Two strictly correlated electrons in a dot of 9 squares

In the continuous plane, the density ρ is constant on unit squares, listed with their lowest corners: A (1,0) 0.2, B (2,0) 0.4, C (3,0) 0.2, D (0,1) 0.1, E (2,1) 0.2, F (3,1) 0.2, G (2,2) 0.2, H (3,2) 0.1, J (1,3) 0.4. Pairs at distance d repel with w = 1/√(d² + 1). V is the least mean repulsion of any plan, a joint distribution of the 2 positions with density ρ.

Bounds on V are rounded outwards (lower ones down, upper ones up), and the constant κ is rounded up. Gaps come from the printed numbers.

With ∫rρ = (4.7, 3.3) and ∫r²ρ ≈ 20.93, the mean d² of a pair is at most about 2(20.93 − 32.98/2) = 8.88, which would need a fixed centre of mass. As w is falling and convex in d², V ≥ 0.318.

A plan on cell centres becomes a continuous one, with the same distances, when all particles slide together across their cells. This one gives V ≤ 0.381:
probability | cells | d² | repulsion, rounded
0.2 | AF | 5 | 0.408
0.1 | BG | 4 | 0.447
0.1 | BH | 5 | 0.408
0.2 | BJ | 10 | 0.302
0.1 | CD | 10 | 0.302
0.1 | CG | 5 | 0.408
0.2 | EJ | 5 | 0.408

For a lower bound, take any plan and round each coordinate up or down at random, independently and without bias, to a mesh of spacing h. That adds a variance of h²/6 on average, so if w″ ≤ κ the repulsion rises by at most κh²/6 for each pair and axis, or κh²/3 in all. Here w″ peaks at d² = 1.5, and κ = 0.203 suffices. Whatever the plan, each cell's weight goes equally to its corners, giving node occupations m. So for any potential u on the nodes, the rounded plan costs at least the mesh bound, Σmu + min(repulsion − Σu), minimized over all their configurations. For h = 1, with an optimal u rounded:
y = 0, x = 1, 2, 3, 4: m = 0.05, 0.15, 0.15, 0.05; u = 0.081, 0.156, 0.141, 0.066
y = 1, x = 0, 1, 2, 3, 4: m = 0.025, 0.075, 0.2, 0.25, 0.1; u = 0.049, 0.156, 0.262, 0.248, 0.141
y = 2, x = 0, 1, 2, 3, 4: m = 0.025, 0.025, 0.1, 0.175, 0.075; u = 0.034, 0.141, 0.248, 0.233, 0.126
y = 3, x = 1, 2, 3, 4: m = 0.1, 0.15, 0.075, 0.025; u = 0.066, 0.141, 0.126, 0.051
y = 4, x = 1, 2: m = 0.1, 0.1; u = 0, 0.034
Rounded down, Σmu is 0.3146 and the minimum is 0.0192, with particles at (2, 0) and (2, 3).

Finer meshes, with upper bounds from sliding plans across cells of side h (the best of which stands for V in gap/V), give
h | nodes | mesh bound | κh²/3, rounded up | V ≥ | V ≤ | gap/V | time
1 | 20 | 0.333 | 0.068 | 0.265 | 0.381 | 33% | 0.02 s
1/2 | 57 | 0.3457 | 0.0170 | 0.3287 | 0.3560 | 7.8% | 0.02 s
1/3 | 112 | 0.3477 | 0.0076 | 0.3401 | 0.3528 | 3.6% | 0.04 s
1/4 | 185 | 0.3488 | 0.0043 | 0.3445 | 0.3516 | 2.0% | 0.07 s
1/6 | 385 | 0.3495 | 0.0019 | 0.3476 | 0.3508 | 0.91% | 0.2 s
1/8 | 657 | 0.34974 | 0.00106 | 0.34868 | 0.35046 | 0.51% | 0.6 s

Averages over the finest plan (uncertified):
one electron in | its partner's position | distance
A, around (1.5, 0.5) | (3.4, 1.9) | 2.4
B, around (2.5, 0.5) | (2.2, 3.1) | 2.8
C, around (3.5, 0.5) | (1.8, 2.5) | 2.7
D, around (0.5, 1.5) | (3.3, 1.3) | 2.9
E, around (2.5, 1.5) | (2.1, 1.9) | 2.5
F, around (3.5, 1.5) | (1.1, 1.2) | 2.7
G, around (2.5, 2.5) | (2.6, 0.2) | 2.4
H, around (3.5, 2.5) | (1.9, 0.6) | 2.5
J, around (1.5, 3.5) | (2.8, 0.8) | 3.0